A ground-state bootstrap for the XY Kondo necklace

Each cell n ∈ ℤ has two spins ½, with Pauli matrices (Xₙ, Yₙ, Zₙ) and (X′ₙ, Y′ₙ, Z′ₙ), and

H = Σₙ [XₙXₙ₊₁ + YₙYₙ₊₁ − 0.25 (XₙX′ₙ + YₙY′ₙ + ZₙZ′ₙ)].

Without a trial state, bound ⟨Z′ₙZₙ₊₁⟩ and the energy per cell, e, in every translation-invariant ground state.

Bounds are rounded outwards (lower ones down, upper ones up). Widths and percentages come from the printed bounds.

A ground state is stationary and no local operator A can lower its energy, so ⟨[H, A]⟩ = 0 and ⟨A†[H, A]⟩ ≥ 0. For example,

[H, Xₙ] = 2i(−0.25YₙZ′ₙ + 0.25ZₙY′ₙ − Yₙ₋₁Zₙ − ZₙYₙ₊₁),
[H, Zₙ] = 2i(−0.25XₙY′ₙ + 0.25YₙX′ₙ − Xₙ₋₁Yₙ + Yₙ₋₁Xₙ + XₙYₙ₊₁ − YₙXₙ₊₁),
[H, X′ₙ] = 2i(0.25YₙZ′ₙ − 0.25ZₙY′ₙ),
[H, Z′ₙ] = 2i(0.25XₙY′ₙ − 0.25YₙX′ₙ).

A semidefinite program over locally translation-invariant density matrices on five spins (ordered 1, 1′, 2, …) gives only ⟨Z′ₙZₙ₊₁⟩ ≥ −1. Each line adds one equation, or the real part of one inequality, rescaled and with its strings translated to the origin. It was picked for its gain and brevity, from up to 12 violated ones tried at that step. Its value at the previous optimum and the program's new bound follow.
- A = Y₁ − 2Y′₁ − 2iX₁Z′₁: ⟨13X₁X′₁ + 12Y₁Y′₁ + 13Z₁Z′₁ − 8X₁X₂ − 32Y₁Y₂⟩ ≥ 12 (was 0.00), and still ⟨Z′ₙZₙ₊₁⟩ ≥ −1.
- A = Y₁Z′₁X₂: ⟨4Z₁Z′₁ − X′₁X₂ − 4Z′₁Z₂ + X₁X₂ − Y₁Z′₁Y₂Z′₂ + Y₁Z′₁Z₂Y′₂ − 4Y₁Z′₁Z₂Y₃ + 4X₁Z₂Z′₂X₃⟩ = 0 (was 7.73), and now ⟨Z′ₙZₙ₊₁⟩ ≥ −0.854.
- A = 2X′₁ − iY₁Z′₁ + iZ₁Y′₁: ⟨X₁X′₁ + Y₁Y′₁ + Z₁Z′₁ + X′₁X₂ − 2X₁X₂ − Y₁Y₂ + X₁X′₂⟩ ≥ 1 (was 0.14), and now ⟨Z′ₙZₙ₊₁⟩ ≥ −0.836.
- A = 2Z′₁ − iX₁Y′₁ + iY₁X′₁: ⟨X₁X′₁ + Y₁Y′₁ + Z₁Z′₁ − X₁X₂ − Y₁Y₂⟩ ≥ 1 (was 0.65), and now ⟨Z′ₙZₙ₊₁⟩ ≥ −0.791.

Starting afresh from e ≤ 1.652:
- A = 2Z₁ + iX₁Y′₁ − iY₁X′₁: ⟨X₁X′₁ + Y₁Y′₁ + Z₁Z′₁ + 2X′₁X₂ + 2Y′₁Y₂ − 5X₁X₂ − 5Y₁Y₂ + 2X₁X′₂ + 2Y₁Y′₂⟩ ≥ 1 (was −11.78), and now e ≤ 0.881.
- A = Y₁ − iX₁Z′₁ − iZ₁X′₁: ⟨X₁X′₁ + Z₁Z′₁ − 8X′₁X₂ − 8Y′₁Y₂ − 16X₁X₂ − 16Y₁Y₂ − 8X₁X′₂ − 8Y₁Y′₂⟩ ≥ 0 (was −39.28), and now e ≤ 0.218.
- A = 2Z′₁ − iX₁Y′₁ + iY₁X′₁: ⟨X₁X′₁ + Y₁Y′₁ + Z₁Z′₁ − X₁X₂ − Y₁Y₂⟩ ≥ 1 (was −2.27), and now e ≤ −0.249.
The short conditions tried left ⟨Z′ₙZₙ₊₁⟩ ≤ 1 almost or wholly unchanged.

The state may be averaged over complex conjugation and over the Pauli strings that commute with H, which settles many equations. With the remaining ones that fit the window (for single strings A within it), and the inequalities of all A on k adjacent spins, the bounds are as follows. Widths are those of e, relative to the estimate |e| ≈ 1.46516 from the trial state below.

spins | k | equations | ⟨Z′ₙZₙ₊₁⟩ | e | width / |e| | time
3 | 1 | 0 | −1 to 1 | −2.064 to 0.001 | 141% | 0.07 s
4 | 1 | 0 | −1 to 1 | −2.064 to 0.001 | 141% | 0.07 s
5 | 3 | 12 | −0.560 to 0.357 | −1.547 to −0.795 | 51% | 0.3 s
6 | 3 | 36 | −0.542 to 0.353 | −1.5452 to −0.799 | 51% | 2 s

A matrix-product state of bond dimension 32 has ⟨Z′ₙZₙ₊₁⟩ = −0.0515 and proves e ≤ −1.46516. On six spins:

conditions | ⟨Z′ₙZₙ₊₁⟩
equations only | −0.955 to 1
equations, k = 1 | −0.778 to 1
equations, k = 2 | −0.609 to 1
equations, k = 3 | −0.542 to 0.353
e ≤ −1.46516 only | −0.386 to 0.249
equations, k = 3, e ≤ −1.46516 | −0.237 to 0.235

The interval from commutators, of width 0.895, is 1.4 times wider than the one from the trial energy, of width 0.635. On six spins positivity alone gives e ≥ −1.5470, and commutators raise that to −1.5452, closing about 2% of its gap to −1.46516. Without a trial state, the best bounds are −0.542 ≤ ⟨Z′ₙZₙ₊₁⟩ ≤ 0.353 and −1.5452 ≤ e ≤ −0.799. They come from the first table's row for six spins. The programs' certificates are not printed.